Six quantum particles joined as a network of 10 bonds: bounds from springs

Six distinguishable particles of mass 1 move in the one-dimensional continuum at zero total momentum. They are bonded along 12, 15, 16, 25, 26, 35, 36, 45, 46, 56, and H = Σpᵢ²/2mᵢ + Σ_bonds v(r), with ħ = 1. Bound the ground-state energy E for v = ln r and v = r.

Bounds are rounded outwards (lower ones down, upper ones up), and the constants in their formulas in the safe direction; error margins can move even an exact value by one in its last digit. Percentages come from the printed numbers.

If the kinetic energy is at least Σap², with each p conjugate to its bond, then E is at least the sum of the lowest levels e(a) of ap² + v. The naive split divides each particle's 1/2m equally among its bonds. Any springs kr²/2 on the bonds give a split that wastes nothing: if their ground state has ⟨r²⟩ = (1/2)D on a bond, then a = kD²/2 and p = Σₗ⟨rₗ·r⟩pₗ/⟨r²⟩ (optimized Hall–Post). In the tables D, a and e are rounded down in turn, and sums count each bond of a row. For k = 1 the normal modes' z = ω² solve (z − 2)²(z − 4)(z − 6)² = 0, and are 2, 2, 4, 6, 6, so Σω = ΣD ≈ 9.727.
bonds | naive a | D | a
12 | 1/6 + 1/6 = 1/3 | 0.99999 | 0.49999
15, 16, 25, 26 | 1/6 + 1/10 = 4/15 | 0.93708 | 0.43905
35, 36, 45, 46 | 1/4 + 1/10 = 7/20 | 1.04064 | 0.54146
56 | 1/10 + 1/10 = 1/5 | 0.81649 | 0.33332

For v = ln r, scaling gives e(a) ≥ −0.529838 + (ln a)/2. The best springs obey k ∝ 1/D, solved by iteration (0.04 s) and rounded.
bond | naive e | e at k = 1 | tuned k | D | a | e
12 | −1.0792 | −0.8765 | 0.8 | 1.09764 | 0.48192 | −0.8949
15 (×4) | −1.1908 | −0.9415 | 0.86 | 1.01639 | 0.44421 | −0.9356
35 (×4) | −1.0548 | −0.8366 | 0.73 | 1.19705 | 0.52301 | −0.8540
56 | −1.3346 | −1.0792 | 1 | 0.87874 | 0.38609 | −1.0057
Summing over bonds gives E ≥ −11.3962 (naive), −9.0681 (k = 1) and −9.0590 (tuned k). Parabolas α + 5.23 kr²/2 that touch v lie above it, so envelope theory gives Σα + (1/2)Σω ≤ −12.2294 + 4.3744 × √5.23, and E ≤ −2.2255. A Gaussian with variances sD has ⟨H⟩ ≤ 1.0936/s + 5 ln s − 5.9776, so E ≤ −8.5774 at s = 0.219. Write it as exp(−ρ²/4s). Any function of this hyperradius ρ sees at most −0.87488∇² + 10 ln ρ − 12.959 in 5 dimensions, the operator that reproduces those terms, so E ≤ −8.7288. A sum of 50 Gaussians reaches −8.8470 (12 s).
Thus −9.0590 ≤ E ≤ −8.8470. Relative to ⟨T⟩ = 5, the three splits fall short by 51%, 4.4% and 4.2%, and the envelope misses by 132%. Tuning the springs closes 4% of the gap left at k = 1.

For v = r, scaling gives e(a) ≥ 1.01879 a^(1/3). The best springs obey k ∝ 1/√D, solved by iteration (0.05 s) and rounded.
bond | naive e | e at k = 1 | tuned k | D | a | e
12 | 0.7063 | 0.80860 | 0.9 | 1.04541 | 0.49179 | 0.80416
15 (×4) | 0.6557 | 0.77432 | 0.93 | 0.97404 | 0.44117 | 0.77556
35 (×4) | 0.7179 | 0.83037 | 0.87 | 1.10750 | 0.53355 | 0.82631
56 | 0.5957 | 0.70638 | 1 | 0.84515 | 0.35713 | 0.72281
Summing over bonds gives E ≥ 6.7964 (naive), 7.93374 (k = 1) and 7.93445 (tuned k). Parabolas α + 1.78 kr²/2 that touch v lie above it, so envelope theory gives Σα + (1/2)Σω ≤ 3.0927 + 4.6318 × √1.78, and E ≤ 9.2723. A Gaussian with variances sD has ⟨H⟩ ≤ 1.1580/s + 8.0579 √s, so E ≤ 7.9767 at s = 0.436. Functions of its hyperradius see at most −0.92640∇² + 3.7872 ρ in 5 dimensions, so E ≤ 7.9613. A sum of 50 Gaussians reaches 7.9522 (13 s).
Thus 7.93445 ≤ E ≤ 7.9522. Relative to the best upper bound, the three splits fall short by 15%, 0.23% and 0.22%, and the envelope misses by 17%. Tuning the springs closes 4% of the gap left at k = 1.